Inner projections for two particles in a two-dimensional trap, with dipolar repulsion

Two particles in ℝ² have H = ½(p₁² + p₂² + r₁² + r₂²) + V in oscillator units, with V = 2/r³ at distance r. E is the second level with relative angular momentum 0 (as for bosons) and an unexcited centre of mass.

Bounds are rounded outwards (lower ones down, upper ones up). Gaps come from the printed numbers.

Write the state as f(r) times the free exp(−r²/4). On f, H = 2 + K + V, and means ⟨…⟩ have the weight r exp(−r²/2). Here Krᵏ = k rᵏ − k² rᵏ⁻², so Kr = −1/r + r, Kr² = −4 + 2r² and Kr³ = −9r + 3r³. Its levels are 0, 2, 4, 6, … ⟨Krᵏ⟩ = 0 and ⟨r⟩ = μ = √(π/2) ≈ 1.253314 give ⟨r⁻¹⟩ = μ, ⟨r²⟩ = 2, ⟨r³⟩ = 3μ, ⟨r⁴⟩ = 8, ⟨r⁵⟩ = 15μ, ⟨r⁶⟩ = 48, ⟨r⁷⟩ = 105μ, ⟨r⁸⟩ = 384 and ⟨r⁹⟩ = 945μ.

Schwarz's inequality gives V ≥ |g⟩⟨g|/⟨g²/V⟩ for any g. Choosing g = (K − ε)f makes this weaker repulsion solvable: it lifts as many of K's levels above ε as the quadratic form G = ⟨fg⟩ + ⟨g²/V⟩ has negative directions. Try f = 1 − (1/2)r², with Kf = 2 − r² and 1/V = r³/2:
⟨f²⟩ = ⟨1 − r² + (1/4)r⁴⟩ = 1 − 2 + 2 = 1
⟨r³f²⟩ = ⟨r³ − r⁵ + (1/4)r⁷⟩ = 3μ − 15μ + (105/4)μ = (57/4)μ.
So G ≈ 8.9299(ε − 2)² − 1.0000(ε − 2), negative from 2.000 to 2.112. Hence E − 2 ≥ 2.111.

At ε = 3.357, one of two levels must be lifted:
f = 0.00315 − 0.0474r + r² − 0.438r³
g ≈ 0.0474/r − 4.01057 + 4.05372r − 1.357r² + 0.156366r³ (used unrounded)
⟨fg⟩ ≈ −0.35967
⟨g²/V⟩ ≈ 0.35914.
G ≈ −0.00053 < 0, so E − 2 ≥ 3.357. Bazley's projection on 2, 3, 4, 8 and 16 of K's eigenfunctions gives 2.292, 2.755, 3.088, 3.343 and 3.3657.

Building f from the first n of 1, r, r², …, with Rayleigh–Ritz in r, r², r³, …, encloses E − 2. Gaps are relative to V's shift of this level, about 1.37.
n | lower | upper | gap | time
3 | 2.65 | 3.38 | 53% | 10 ms
4 | 3.357 | 3.371 | 1.0% | 10 ms
6 | 3.3650 | 3.3698 | 0.35% | 20 ms
8 | 3.3671 | 3.3685 | 0.10% | 30 ms
12 | 3.36722 | 3.36744 | 0.016% | 60 ms
16 | 3.367352 | 3.367390 | 0.0028% | 0.099 s
24 | 3.3673834 | 3.3673852 | 0.00013% | 0.24 s
So 5.3673834 ≤ E ≤ 5.3673852.